Ground-state phase diagram of the Ising model on the rectangular lattice

The infinite rectangular lattice consists of the integer points (x, y), with metric R² = x² + 2y². Each site has a spin σ = ±1, and H = Σ J σᵢσⱼ, counting each pair once, with couplings labelled by symmetry class.

class | R² | example | pairs per site
1 | 1 | (0,0) to (1,0) | 1
2 | 2 | (0,0) to (0,1) | 1
3 | 3 | (0,0) to (1,1) | 2
5 | 6 | (0,0) to (2,1) | 2

Bound the ground-state energy per site, E₀, for all real J₁, J₂, J₃ and J₅.

With spatial averages C = ⟨σᵢσⱼ⟩, the energy per site is E = J₁C₁ + J₂C₂ + 2J₃C₃ + 2J₅C₅. An inequality that holds in every state of a small cluster can be averaged over all the cluster's symmetry images. That makes it a linear constraint on these moments in any configuration, periodic or not. Below, a, b, c, … are the values on a cluster's sites, in order, and brackets give the classes of their pairs.

On the right triangle a (0,0), b (1,0), c (0,1) [ab in class 1; ac in 2; bc in 3], ⟨(b+c−a)²⟩ = 3 − 2C₁ − 2C₂ + 2C₃ ≥ 1, as the sum is odd, so L₁ = 1 − C₁ − C₂ + C₃ ≥ 0.
On the triangle a (0,0), b (1,0), c (2,1) [ab in 1; bc in 3; ac in 5], (a−b+c)² ≥ 1 gives L₂ = 1 − C₁ − C₃ + C₅ ≥ 0.
On the sites of L₂, (b+c−a)² ≥ 1 gives L₃ = 1 − C₁ + C₃ − C₅ ≥ 0.
On the sites of L₁, (a−b+c)² ≥ 1 gives L₄ = 1 − C₁ + C₂ − C₃ ≥ 0.
On the sites of L₁, (a+b−c)² ≥ 1 gives L₅ = 1 + C₁ − C₂ − C₃ ≥ 0.
On the sites of L₂, (a+b−c)² ≥ 1 gives L₆ = 1 + C₁ − C₃ − C₅ ≥ 0.
On the sites of L₂, (a+b+c)² ≥ 1 gives L₇ = 1 + C₁ + C₃ + C₅ ≥ 0.
On the sites of L₁, (a+b+c)² ≥ 1 gives L₈ = 1 + C₁ + C₂ + C₃ ≥ 0.

These enclose a polytope with 6 vertices. As E is linear, its least value at a vertex bounds E₀ from below.

vertex | k with Lₖ = 0 | C₁ | C₂ | C₃ | C₅ | E
I | 1, 2, 3, 4, 5, 6 | 1 | 1 | 1 | 1 | J₁ + J₂ + 2J₃ + 2J₅
II | 1, 2, 3, 4, 7, 8 | 1 | −1 | −1 | −1 | J₁ − J₂ − 2J₃ − 2J₅
III | 1, 3, 5, 6, 7, 8 | −1 | 1 | −1 | 1 | J₂ + 2J₅ − J₁ − 2J₃
IV | 2, 4, 5, 6, 7, 8 | −1 | −1 | 1 | −1 | 2J₃ − J₁ − J₂ − 2J₅
V | 1, 2, 5, 7 | 0 | 1 | 0 | −1 | J₂ − 2J₅
VI | 3, 4, 6, 8 | 0 | −1 | 0 | 1 | 2J₅ − J₂

Periodic structures realize these:
I: σ = +1 everywhere.
II: σ = −1 only where y ≡ 0 mod 2 (2-site cell).
III: σ = −1 only where x ≡ 0 mod 2 (2-site cell).
IV: σ = −1 only where x + y ≡ 0 mod 2 (2-site cell).
V: σ = −1 only where x ≡ 0, 1 mod 4 (4-site cell).
VI: σ = −1 only where x + 2y ≡ 0, 1 mod 4 (4-site cell).

As all 6 are realized, the bound is always exact. A realized vertex is a ground state wherever no adjacent vertex (in brackets) is lower, for example:
IV: J₁ + J₂ + 2J₅ ≥ 0 (I), J₁ ≥ 2J₃ (II), J₂ + 2J₅ ≥ 2J₃ (III), J₁ + 2J₂ ≥ 2J₃ (V), J₁ + 4J₅ ≥ 2J₃ (VI).
V: J₁ + 2J₃ + 4J₅ ≥ 0 (I), J₁ ≥ 2J₂ + 2J₃ (II), 4J₅ ≥ J₁ + 2J₃ (III), 2J₃ ≥ J₁ + 2J₂ (IV).
VI: J₁ + 2J₂ + 2J₃ ≥ 0 (I), J₁ ≥ 2J₃ + 4J₅ (II), 2J₂ ≥ J₁ + 2J₃ (III), 2J₃ ≥ J₁ + 4J₅ (IV).

The last table starts from the box in which each moment has its own range, and admits the Lₖ by cluster size. It counts the region's vertices and those that a structure realizes. The searches whose results were kept took 0.5 s.

inequalities | vertices | realized | relative volume
none | 16 | 4 | 6.00
up to 3 sites | 6 | 6 | 1.00